Stretching zero-point energy of FZnI

Consider the 2 bonds of FZnI, leaving out all other motion: 1 is Zn–F (1.756 Å, a = 1.82 Å⁻¹); 2 is Zn–I (2.411 Å, a = 1.3 Å⁻¹). With Δrᵢ a bond's extension and aᵢ its Morse parameter, let xᵢ = aᵢΔrᵢ ∈ ℝ, pᵢ = −i∂/∂xᵢ and yᵢ = 1 − exp(−xᵢ). Wilson's kinetic matrix and B3LYP/def2-TZVPP force constants, rounded and without couplings under 0.4%, give symmetric matrices g and f. In cm⁻¹, H = p·gp + y·fy, with

p·gp = 3.81p₁² + 0.67p₂² − 1.2p₁p₂,
y·fy = 28400y₁² + 26900y₂².

Bound its lowest eigenvalue E. All claims are about this model, not about experiment.

Bounds, including any figure marked "at least" or "at most", are rounded outwards (lower ones down, upper ones up); within lower bounds, ε and d·η/2 are rounded up, and the bonds' energies down, while the full N is shrunk slightly. The percentages below come from the printed numbers.

Uncoupled, each bond would be a Morse oscillator with energy √(gᵢᵢfᵢᵢ) − gᵢᵢ/4, in all 327.991 + 134.082 = 462.073. Since |2gᵢⱼpᵢpⱼ| ≤ ε(gᵢᵢpᵢ² + gⱼⱼpⱼ²) for ε = |gᵢⱼ|/√(gᵢᵢgⱼⱼ), and likewise for f, paying for the cross terms leaves the shares (0.624, 0.624) of the gᵢᵢ and (1, 1) of the fᵢᵢ. So E ≥ 259.25 + 105.94 = 365.19, and with one quantum in bond 2 the next level is at least 576.45.

Completing a square with any vector field F(x) gives p·gp ≥ div F − F·g⁻¹F. Take F = N(y − η) for a matrix N with diagonal d, so that div F = Σdᵢ(1 − yᵢ), and put η = f⁻¹d/2. What remains is a quadratic form, and

E ≥ tr N − d·η/2 whenever f − Nᵀg⁻¹N ⪰ 0.

For N = diag(281.5, 92.3) that matrix has the pivots 4190, 23.8, and E ≥ 373.8 − 0.78. The choice N = √(gf) makes the matrix vanish. Its trace is half the sum of the harmonic frequencies 245.5, 666.8, which before their rounding is at least 456.1620. It has d = (326.93, 129.23) and η = (0.00576, 0.00240), whose unrounded values give d·η/2 ≤ 1.0961. A rounded version that passes the test exactly is N = [326.92, −35.38; −37.35, 129.23], which gives 455.053.

From above, take the product of exp(−bᵢ(1 − mᵢ)xᵢ + bᵢyᵢ), with b = (86.34, 200.4) and means ⟨y⟩ = m = (0.00579, 0.0025). Its energy is 230.49 (kinetic) + 230.46 (variances) + 1.12 (m·fm). Ritz's method multiplies it by polynomials in y. Each distance below is to the best opposite bound, 455.074339 or 455.074409, relative to the anharmonic correction 1.0961.

method | bound | distance | time
N diagonal | ≥ 373.02 | 7490% | 20 ms
N full (4 entries) | ≥ 455.0659 | 0.78% | <1 ms
degree 0 (1 function) | ≤ 462.1 | 641% | 10 ms
degree 2 (6 functions) | ≤ 455.22 | 13% | 10 ms
degree 4 (15 functions) | ≤ 455.0785 | 0.38% | 10 ms
degree 6 (28 functions) | ≤ 455.07452 | 0.017% | 10 ms
degree 8 (45 functions) | ≤ 455.074409 | 0.0064% | 10 ms

Temple's inequality, with the variance 0.008471 at degree 8 and the next level's bound 576.45, gives E ≥ 455.074339. That beats the full N. So 455.074339 ≤ E ≤ 455.074409 for FZnI, and the uncoupled value is too high by at least 6.9.

Relative to the diagonal, bonds 1 and 2 are coupled by −0.376 in g and 0 in f, and their y's have correlation −0.177 in the Ritz state. Ignoring it costs at most 83 from below (N diagonal) and at most 7.1 from above (a product).

Gaps and ratios use the printed bounds unless stated. Intermediate decimals and uncertified values are each rounded from full precision. The final lower bound is from Temple's inequality. The rounded N that is printed proves less.